6 bosons with linear forces in 3D

In the 3D continuum (ħ = 1), 6 bosons have H = Σ pᵢ²/2 + Σ rᵢⱼ, with 15 pairs. Bound the lowest energy E at zero total momentum.

Final and intermediate bounds are rounded outwards (lower ones down, upper ones up), with their coefficients rounded in the safe direction. Gaps come from the printed numbers.

1. Hall and Post's identity. At zero total momentum Σ pᵢ² = Σ (pᵢ − pⱼ)²/6, so H is 1/3 of a sum over pairs of h = −∇² + 3r.

2. A Coulomb envelope. Positive powers of r are convex in 1/r, so they lie above their tangents, and −∇² − g/r ≥ −g²/(2ℓ + 2)² at angular momentum ℓ.
Touching at r = 0.87, h ≥ −∇² + 5.22 − 2.2707/r ≥ 5.22 − 2.2707²/4 ≥ 3.9309.
So E ≥ 5·3.9309 ≥ 19.654.

3. Local energies. If φu > 0 and Q = r(h − ε)(φu)/φ ≥ 0, then h ≥ ε at that angular momentum, by Barta's inequality. The polynomial u is the series solution of Q = 0, cut off and rounded down.
ε = 4.2, φ = exp(−2r): Q = −ru″ − (2 − 4r)u′ + (4 − 8.2r + 3r²)u.
Then u = 1 + 2r gives Q ≥ 7.8r − 13.4r² + 6r³ ≥ 0, as 13.4² ≤ 4·7.8·6.
ε = 4.62, φ = exp(−2.3r): Q = −ru″ − (2 − 4.6r)u′ + (4.6 − 9.91r + 3r²)u.
Then u = 1 + 2.3r + 1.875r² gives Q ≥ 6.082r² − 11.682r³ + 5.625r⁴ ≥ 0, as 11.682² ≤ 4·6.082·5.625.
ε = 4.72, φ = exp(−2.8r): Q = −ru″ − (2 − 5.6r)u′ + (5.6 − 12.56r + 3r²)u.
Then u = 1 + 2.8r + 3.13r² + 1.70r³ gives Q ≥ 0.02r + 0.016r² + 7.167r³ − 11.97r⁴ + 5.1r⁵ ≥ 0, as 11.97² ≤ 4·7.167·5.1.
ε = 4.78, φ = exp(−3.2r): Q = −ru″ − (2 − 6.4r)u′ + (6.4 − 15.02r + 3r²)u.
Then u = 1 + 3.2r + 4.32r² + 3.15r³ + 1.26r⁴ gives Q ≥ 0.02r + 0.08r² + 0.1536r³ + 5.967r⁴ − 9.476r⁵ + 3.78r⁶ ≥ 0, as 9.476² ≤ 4·5.967·3.78.
The first polynomial gives E ≥ 5·4.2 = 21, and the last E ≥ 5·4.78 = 23.9.

4. A trial state. With all 6 in exp(−r²/2), the relative motion has the oscillator energy 15/2, half of it kinetic, and Σ⟨rᵢⱼ⟩ = 15·2√(2/π) ≤ 23.937.

5. The upper bound. Stretching that state by t gives ⟨H⟩ ≤ 15/(4t²) + 23.937t. At t = 0.68, E ≤ 24.388.

Result: 23.9 ≤ E ≤ 24.388. Relative to the trial state's kinetic energy, (15/4)/0.68² ≈ 8.11, the gaps are 58.4% (Coulomb envelope), 41.8% (first polynomial) and 6.0% (last polynomial). The pair's numerical solution, which guided each ε, would give 24.317 (uncertified).